A lower bound from overlapping impurity models for benzo[k]fluoranthene in the Hubbard model

The molecule is C₂₀H₁₂, with the SMILES C1=CC=C2C=C3C(=CC2=C1)C1=CC=CC2=C1C3=CC=C2. Its 20 carbons, numbered in that order, have one π orbital each, and the 24 bonds are 1–2–…–10, 11–12–…–20, 1–10, 4–9, 6–17, 7–11, 11–16 and 15–20. The Hamiltonian is H = −Σ tᵢⱼhᵢⱼ + U Σ nᵢ↑nᵢ↓, where hᵢⱼ = Σσ (c†ᵢσ cⱼσ + h.c.) hops along a bond. The hopping tᵢⱼ is 0.9 on 6–17 and 7–11, and 1 on the other bonds, with U = 4.

We bound E₀, the lowest energy of this finite lattice model with 20 π electrons, by writing H as small impurity models plus free electrons.

Bounds are rounded outwards (lower ones down, upper ones up). Gaps and their percentages come from the printed numbers.

The Hückel levels are −2.546, −2.232, −1.777, −1.697, −1.319, −1.298, −1, −0.865, −0.814, −0.470, 0.427, 0.585, 1, 1.131, 1.229, 1.491, 1.497, 1.921, 2.361 and 2.374, so 20 free electrons close a shell below a gap of 0.897. The best determinant found, which breaks spin symmetry with |n↑ − n↓| up to 0.77, gives −10.639 and a matrix-product state of bond dimension 320 gives E₀ ≤ −13.222. The difference, 2.583, serves as the correlation energy.

Let P be the spin-summed density matrix of free electrons at a temperature τ. For τ = 1, the best of seven tried for single atoms, the chemical potential is −0.002 and the occupations, each rounded from its full value, are 1.85, 1.81, 1.71, 1.69, 1.58, 1.57, 1.46, 1.41, 1.38, 1.23, 0.79, 0.71, 0.54, 0.49, 0.45, 0.37 (×2), 0.26 and 0.17 (×2). In P, atom i is tied to just one other orbital, its bath fᵢ ∝ Σ Pᵢⱼcⱼ over j ≠ i. Since 4n↑n↓ = 2(n − 1)² + 2(n − 1), we take from H, for each atom, the two-orbital piece 2(nᵢ − 1)² − vΣσ(c†ᵢσfᵢσ + h.c.) + a(nᵢ − 1) + b(Σσ f†ᵢσfᵢσ − 1), with fᵢ normalized. What remains has no interaction, and the lowest energies of all the parts add up to a lower bound, although the fᵢ overlap. A piece's lowest energy is taken over all electron numbers. Below, fᵢ is row i of 100P, rounded and without its smallest entries, for the first of the equivalent atoms; v, a and b are tuned; and the slack is the piece's mean in the symmetry-averaged trial state less its bound.

atoms | fᵢ ∝ | v | a | b | energy ≥ | slack
1, 2 | 41c₂ + 41c₁₀ − 5c₄ − 2c₈ | 0.62 | 0.05 | 0.03 | −0.5931 | 0.100
3, 10 | 41c₂ + 39c₄ − 5c₁₀ − 2c₆ − 2c₈ | 0.6 | 0.06 | 0.03 | −0.5622 | 0.113
4, 9 | 39c₃ + 39c₅ + 36c₉ − 5c₁ − 4c₇ − 2c₁₇ | 0.75 | 0.04 | 0.03 | −0.8028 | 0.144
5, 8 | 39c₄ + 39c₆ − 5c₈ − 2c₂ − 2c₁₀ − 2c₁₁ − 2c₁₆ − 2c₁₈ | 0.57 | 0.06 | 0.04 | −0.5165 | 0.124
6, 7 | 39c₅ + 37c₇ + 33c₁₇ − 4c₉ − 2c₃ − 2c₁₁ − 2c₁₂ − 2c₁₅ − 2c₁₆ − 2c₁₉ | 0.71 | 0.06 | 0.09 | −0.7369 | 0.157
11, 17 | 39c₁₂ + 37c₁₆ + 33c₇ − 5c₁₄ − 2c₅ − 2c₆ − 2c₉ − 2c₁₇ − 2c₁₈ − 2c₂₀ | 0.7 | 0.08 | 0.11 | −0.7206 | 0.160
12, 18 | 41c₁₃ + 39c₁₁ − 5c₁₅ − 2c₆ − 2c₈ − 2c₁₇ | 0.59 | 0.05 | 0.05 | −0.5468 | 0.111
13, 19 | 41c₁₂ + 41c₁₄ − 5c₁₆ − 2c₇ − 2c₂₀ | 0.65 | 0.04 | 0.05 | −0.6402 | 0.101
14, 20 | 41c₁₃ + 39c₁₅ − 5c₁₁ − 2c₁₇ − 2c₁₉ | 0.59 | 0.05 | 0.04 | −0.5468 | 0.116
15 | 39c₁₄ + 39c₂₀ + 37c₁₆ − 5c₁₂ − 5c₁₈ − 2c₆ − 2c₇ | 0.76 | 0.02 | 0.01 | −0.8195 | 0.140
16 | 37c₁₁ + 37c₁₅ + 37c₁₇ − 5c₁₃ − 5c₁₉ − 2c₅ − 2c₆ − 2c₇ − 2c₈ | 0.67 | 0.03 | 0.06 | −0.6721 | 0.144

The 20 pieces add up to at least −12.8234. H's one-body matrix less theirs has eigenvalues e = −0.8927, −0.5769, −0.3414, −0.3366, −0.1641, −0.1601, −0.0836, −0.0682, −0.0656 (twice), −0.0653, −0.0622, −0.0616, −0.0614, −0.0415, −0.0066, 0.0293, 0.1453, 0.4188 and 0.4201, and the remainder is Σ e(n − 1) over those orbitals. With 20 electrons Σ e(n − 1) is at least −3.470, so E₀ ≥ −3.47 − 12.8234 = −16.2934. The 20 pieces' slacks add up to 2.536, which is 83% of the 3.0714 between this and the upper bound. The pieces take so much hopping that the gap at the Fermi level shrinks from 0.897 to almost nothing in the remainder.

With P unrounded, τ sets how far the baths reach. A piece can also be a bond with its baths (orthogonalized to it and each other), any one-body terms and tuned shares of U. Each bound is found and verified in about 0.4 s for atoms and 3.1 s for bonds, and gaps are shares of the correlation energy.

τ | neighbours' share of Σ Pᵢⱼ², i ≠ j | E₀ ≥ from 20 atoms | gap | E₀ ≥ from 24 bonds | gap
0.1 | 85% | −18.685 | 211% | −16.433 | 124%
0.2 | 87% | −18.199 | 193% | −16.170 | 114%
0.3 | 90% | −17.604 | 170% | −15.737 | 97%
0.5 | 95% | −16.776 | 138% | −15.025 | 70%
0.7 | 97% | −16.438 | 125% | −14.638 | 55%
1 | 99% | −16.308 | 119% | −14.383 | 45%
2 | 99.9% | −16.423 | 124% | −14.708 | 58%

Without baths, the bounds and gaps are −28.027 (573%) for atoms, −23.478 (397%) for bonds, −18.356 (199%) for triples and −15.613 (93%) for connected sets of four. At best, −14.383 ≤ E₀ ≤ −13.222. At other U, the best of those temperatures give:

U | best determinant | E₀ ≤ | τ | E₀ ≥ from atoms | gap | τ | E₀ ≥ from bonds | gap
0.5 | −25.533 | −25.610 | 0.1 | −25.791 | 235% | 0.1 | −25.669 | 77%
1 | −23.033 | −23.346 | 0.3 | −23.938 | 189% | 0.1 | −23.575 | 73%
2 | −18.032 | −19.301 | 0.5 | −20.866 | 123% | 0.7 | −19.940 | 50%
8 | −5.596 | −7.402 | 2 | −10.630 | 179% | 2 | −8.493 | 60%